Heat-bath dynamics of sequences of 3 letters with forbidden neighbours

Each site of an infinite chain holds one of a, b, c. There may be no string bb, bc, ca or cc. A configuration's weight has a factor 2 for each b. At rate 1 each site is redrawn given all the others. Bound the generator's gap Δ in equilibrium.

All bounds are rounded outwards (lower ones down, upper ones up). The percentage width comes from the printed bounds, as does the percentage after “at least”, which is rounded down.

Minus the generator is H = Σhᵢ, with projectors hᵢ = 1 − (conditional average over site i). In each context, with a dot for that site, the odds of a:b:c are
1:2:0 in a·a
1:0:1 in a·b
Elsewhere its value is forced.
The moves connect all fillings of 3 or more sites, so only constants are invariant.

On 2 free sites (in parentheses) between fixed ones, the nonzero blocks of H are
a(aa,ab,ba,cb)a: [[8,−4,−4,0], [−2,5,0,−3], [−2,0,2,0], [0,−3,0,3]]/6, characteristic polynomial x(x − 1)(18x² − 36x + 7), eigenvalues 0, (6 − √22)/6, 1, (6 + √22)/6
a(aa,ac,ba)b: [[7,−3,−4], [−3,3,0], [−2,0,2]]/6, characteristic polynomial x(3x² − 6x + 2), eigenvalues 0, (3 − √3)/3, (3 + √3)/3
a(aa,ba)c (and 2 more with this spectrum): [[2,−2], [−1,1]]/3, eigenvalues 0, 1

The transfer matrix on a, b, c is [[1,2,1], [1,0,0], [0,2,0]]. From x³ − x² − 2x − 2 = 0 its top eigenvalue is 2.270, with left vector (1, 1.270, 0.4406) and right (1, 0.4406, 0.3883). Unrounded, these give P(aa) = 0.255, P(ab) = 0.224, P(ac) = 0.099, P(ba) = 0.323, P(cb) = 0.099.

Upper bounds. A test function Σₓe^(ikx)uₓ gives Δ ≤ f/S, its Dirichlet form over its variance, per site. Below, [w] is 1 where the string w occurs and 0 elsewhere. For u = [b] at k = π, f sums probability × rate × |change|² over one direction of each move that contributes: a(b→a) 0.2244 × 1/3 × 1. S is the Fourier sum of the covariances at all distances, and both come from unrounded values. The best few distinct bounds from each length of string, with k the best multiple of π/2 or π/3 for each u:
u | mean | covariance at distance 0, 1, … | k | S | f | Δ ≤
[a] | 0.578 | 0.244, −0.0793, 0.00263 | π | 0.3668 | 0.1242 | 0.339
[b] | 0.323 | 0.219, −0.104, 0.0210 | π | 0.438 | 0.0748 | 0.171
[a] − [b] | 0.255 | 0.836, −0.358, 0.0571 | π | 1.54 | 0.349 | 0.227
[b] − [c] | 0.224 | 0.372, −0.149, 0.0199 | π | 0.652 | 0.124 | 0.191
[ab] | 0.224 | 0.174, −0.0503, 0.0368 | π | 0.3668 | 0.1242 | 0.339
[ba] | 0.323 | 0.219, −0.104, 0.0210 | π | 0.438 | 0.0748 | 0.171
[aba] | 0.224 | 0.174, −0.0503, 0.0368 | π | 0.3668 | 0.1242 | 0.339
[acb] | 0.0989 | 0.0891, −0.00977, −0.00977 | 2π/3 | 0.126 | 0.0494 | 0.393
Optimizing u on 2, 3, 4, 5, 6 sites (2, 4, 8, 14, 26 parameters, 0.06 s) gives Δ ≤ 0.147, 0.1209, 0.11904, 0.11870, 0.11863 at k = 19π/24.

Lower bounds. Let εₘ be the least nonzero level of m consecutive terms with the worst fixed boundary. Terms more than 1 apart commute, so their products are ≥ 0, and ‖h‖ ≤ 1. Squaring the block and adding its translates, as Knabe did, then gives Δ ≥ (mεₘ − 1)/(m − 1). Gosset and Mozgunov's weights j(m + 1 − j) on the terms give (275/288)(ε₉ − 3/55) at m = 9. More flexibly, a semidefinite program makes Σᵢⱼhᵢhⱼ/(m − |i − j|) − γΣhᵢ/m + Y⊗1 − 1⊗Y ≥ 0 on the block, where Y acts on the excited states of m − 1 terms, within each class of strings that they connect. Over all translates Y cancels and only distant products are missing, so H² ≥ γH and Δ ≥ γ.
m | largest matrix | εₘ ≥ | that boundary | Knabe | Gosset–Mozgunov | unknowns in Y | γ | seconds
2 | 4 | 0.2182 | a…a | none | none | 2 | fails (≈ −0.50) | 0.01
3 | 7 | 0.1312 | a…a | none | none | 12 | 0.00684 | 0.04
4 | 13 | 0.1284 | a…b | none | none | 54 | 0.100 | 0.07
5 | 24 | 0.1222 | a…b | none | none | 206 | 0.1133 | 0.1
6 | 44 | 0.1222 | b…b | none | 0.0156 | 740 | 0.1173 | 0.5
7 | 81 | 0.1222 | c…b | none | 0.0388 | 2586 | 0.11834 | 4
8 | 149 | 0.1234 | a…b | none | 0.0552 | 8896 | 0.11851 | 107
9 | 274 | 0.1217 | a…b | 0.0119 | 0.0641 | – | not run | 0.1

What mattered at m = 6. Each version of that inequality is limited by a worst block state (uncertified), whose products at distance 0, 1, … add up to about the best γ, in units of its energy. With Y = 0 it has ≈0, 18, 42, 25, 12, 3% of its energy on successive terms, whereas Y forces equal shares.
version | % of its energy in the leading contexts | products by distance | γ
Y = 0 | a·a: 85, a·b: 15 | 1.000, −1.160, 0.137, 0.003, 0.0004, ≈0 | none
no products beyond distance 1 | a·a: 84, a·b: 16 | 1.000, −1.108 | none
full | a·a: 81, a·b: 19 | 1.000, −1.003, 0.114, 0.006, 0.001, 0.0001 | 0.1173

So 0.11851 ≤ Δ ≤ 0.11863, a width of 0.10% of the upper bound. The level ε₉ exceeds Δ by at least 2.5%.